Consistent marginals for the spin-(1, ½) XXZ chain

Each cell n ∈ ℤ has spins aₙ and bₙ of lengths 1 and ½ (ħ = 1), and

H = Σₙ [aˣₙbˣₙ + aʸₙbʸₙ + bˣₙaˣₙ₊₁ + bʸₙaʸₙ₊₁ + 2 (aᶻₙbᶻₙ + bᶻₙaᶻₙ₊₁)].

Bound the ground-state energy per cell, e, by requiring a cluster's density matrix to look translation invariant.

Gaps and percentages come from the printed, rounded numbers, unless stated otherwise.

On the consecutive sites a₁, b₁, a₂, b₂ (written a₁…b₂), sharing each term equally among its copies gives

K = (1/2) (aˣ₁bˣ₁ + aʸ₁bʸ₁ + aˣ₂bˣ₂ + aʸ₂bʸ₂) + bˣ₁aˣ₂ + bʸ₁aʸ₂ + aᶻ₁bᶻ₁ + aᶻ₂bᶻ₂ + 2 bᶻ₁aᶻ₂,

whose translates add up to H. The sectors of K begin at −2.130 for total Sᶻ = 0 (10 states), −2.34592 for ±1 (8), −1.326 for ±2 (4) and 2 for ±3 (1). So e ≥ −2.3460 (bounds are verified and rounded outwards). Averaged over translations, the true state has the same reduced density matrix (marginal) on a₁b₁ and a₂b₂, and minimizing ⟨K⟩ under that condition raises the bound to −2.2609. To see what matters, each row below requires one more operator to have the same mean on all its copies in the cluster. Each was picked for its gain and simplicity, from up to 13 tried at that step.

operator | copies' means in the previous optimal density matrix | e ≥ | part of the full gain so far | lost if only this row is dropped (from unrounded values)
aˣₙbˣₙ + aʸₙbʸₙ | −0.18, −0.42 | −2.3138 | 38% | 9%
aᶻₙbᶻₙ | −0.411, −0.458 | −2.2784 | 79% | 48%
(aᶻₙ)² | 0.966, 0.929 | −2.2609 | 100% | 21%

The multipliers of these conditions add terms that cancel between translates. Rounded, they give the certificate

K′ = 0.75 (aˣ₁bˣ₁ + aʸ₁bʸ₁) + 0.25 (aˣ₂bˣ₂ + aʸ₂bʸ₂) + bˣ₁aˣ₂ + bʸ₁aʸ₂ + 2 aᶻ₁bᶻ₁ + 2 bᶻ₁aᶻ₂ + 0.75 (aᶻ₁)² − 0.75 (aᶻ₂)².

On |1, ½, 0, −½⟩, |1, ½, −1, ½⟩, |1, −½, 1, −½⟩, |1, −½, 0, ½⟩, |0, ½, 1, −½⟩, |0, ½, 0, ½⟩, |0, −½, 1, ½⟩, |−1, ½, 1, ½⟩ the matrix is [[1.75, 0.125√2, 0.5√2, 0, 0, 0, 0, 0], [0.125√2, 0, 0, 0.5√2, 0, 0, 0, 0], [0.5√2, 0, −2, 0.125√2, 0.375√2, 0, 0, 0], [0, 0.5√2, 0.125√2, −0.25, 0, 0.375√2, 0, 0], [0, 0, 0.375√2, 0, 0.25, 0.125√2, 0, 0], [0, 0, 0, 0.375√2, 0.125√2, 0, 0.5√2, 0], [0, 0, 0, 0, 0, 0.5√2, −1.75, 0.375√2], [0, 0, 0, 0, 0, 0, 0.375√2, 0]]. The sectors of K′ begin at −2.258 for total Sᶻ = 0, −2.26643 for ±1, −2.239 for ±2 and 2 for ±3. So e ≥ −2.2665. The last row's −2.2609 uses the multipliers before rounding, in a separate certificate.

On b₁…b₃, equal shares give −2.3861, and equal marginals on b₁a₂b₂ and b₂a₃b₃ give −2.2485.

operator | copies' means in the previous optimal density matrix | e ≥ | part of the full gain so far | lost if only this row is dropped (from unrounded values)
aˣₙbˣₙ + aʸₙbʸₙ | −0.30, −0.48 | −2.3686 | 13% | 18%
aᶻₙbᶻₙ | −0.385, −0.452 | −2.3224 | 46% | 7%
bᶻₙ(aᶻₙ₊₁)²bᶻₙ₊₁ | 0.210, 0.174 | −2.2785 | 78% | under 0.1%
bˣₙaˣₙ₊₁ + bʸₙaʸₙ₊₁ | −0.39, −0.22 | −2.2598 | 92% | 18%
bᶻₙaᶻₙ₊₁ | −0.452, −0.414 | −2.2506 | 98% | 7%

Rounded, the multipliers of these conditions give

K″ = 0.75 (aˣ₂bˣ₂ + aʸ₂bʸ₂) + 0.25 (aˣ₃bˣ₃ + aʸ₃bʸ₃) + 0.25 (bˣ₁aˣ₂ + bʸ₁aʸ₂) + 0.75 (bˣ₂aˣ₃ + bʸ₂aʸ₃) + 2 aᶻ₂bᶻ₂ + 2 bᶻ₂aᶻ₃.

The multiplier of bᶻₙ(aᶻₙ₊₁)²bᶻₙ₊₁ rounds to zero. The sectors of K″ begin at −2.25474 for total Sᶻ = ±½, −2.223 for ±3/2, −2.177 for ±5/2 and 2 for ±7/2. So e ≥ −2.2548. The last row's −2.2506 uses the multipliers before rounding, and the full −2.2485 uses all the conditions, in separate certificates.

Matrix-product states of bond dimension χ give e ≤ −2.2448 (χ = 2), −2.246013 (χ = 4) and −2.246024 (χ = 8 to 32). The best product state found has −2.000000, so the correlation energy is about 0.246024. The table's three lower bounds impose no condition, equal means for the terms of H, and equal marginals. The gap from the third to −2.246024 is given relative to the correlation energy.

best cluster tried of each length | states | no condition | terms of H | marginals | gap | time
a₁b₁a₂ | 18 | −2.303 | −2.303 | −2.303 | 23% | 0.04 s
a₁…b₂ | 36 | −2.3460 | −2.2784 | −2.2609 | 6.0% | 0.07 s
b₁…b₃ | 72 | −2.3861 | −2.2506 | −2.2485 | 1.0% | 0.07 s
a₁…b₃ | 216 | −2.309 | −2.2498 | −2.24684 | 0.33% | 0.2 s
a₁…a₄ | 648 | −2.266 | −2.2483 | −2.246091 | 0.027% | 1 s

Hence −2.246091 ≤ e ≤ −2.246024. The lower bound comes from the marginals on a₁…a₄, by a separate certificate that is not printed. On a₁…a₄, operators outside H close 97% of the gap left at −2.2483.

uncertified mean | optimum on 4 spins | on 7 | trial state
aˣₙbˣₙ + aʸₙbʸₙ | −0.264 | −0.241 | −0.241
bˣₙaˣₙ₊₁ + bʸₙaʸₙ₊₁ | −0.265 | −0.241 | −0.241
aᶻₙbᶻₙ | −0.432 | −0.441 | −0.441
bᶻₙaᶻₙ₊₁ | −0.434 | −0.441 | −0.441
(aᶻₙ)² | 0.932 | 0.942 | 0.942

The optimum has entropy 1.05 bits on a₁…b₂ but 1.40 on a₁b₁, a drop that no translation-invariant state can have. On a₁…a₄ the drop is 0.068 bits.

With coefficient g on O = aᶻₙbᶻₙ + bᶻₙaᶻₙ₊₁, equal marginals within a₁…b₃ and freshly optimized trial states with χ ≤ 16 give:

g | e ≥ | e ≤ | product state | gap | ⟨O⟩ at the optimum | in the trial state
0.5 | −1.310 | −1.288 | −1.000 | 7.6% | −0.278 | −0.292
1 | −1.4626 | −1.4540 | −1.0000 | 1.9% | −0.487 | −0.570
2 | −2.24684 | −2.246024 | −2.000000 | 0.33% | −0.880 | −0.882
3 | −3.16584 | −3.16569 | −3.00000 | 0.091% | −0.945 | −0.946
4 | −4.124661 | −4.124626 | −4.000000 | 0.028% | −0.969 | −0.969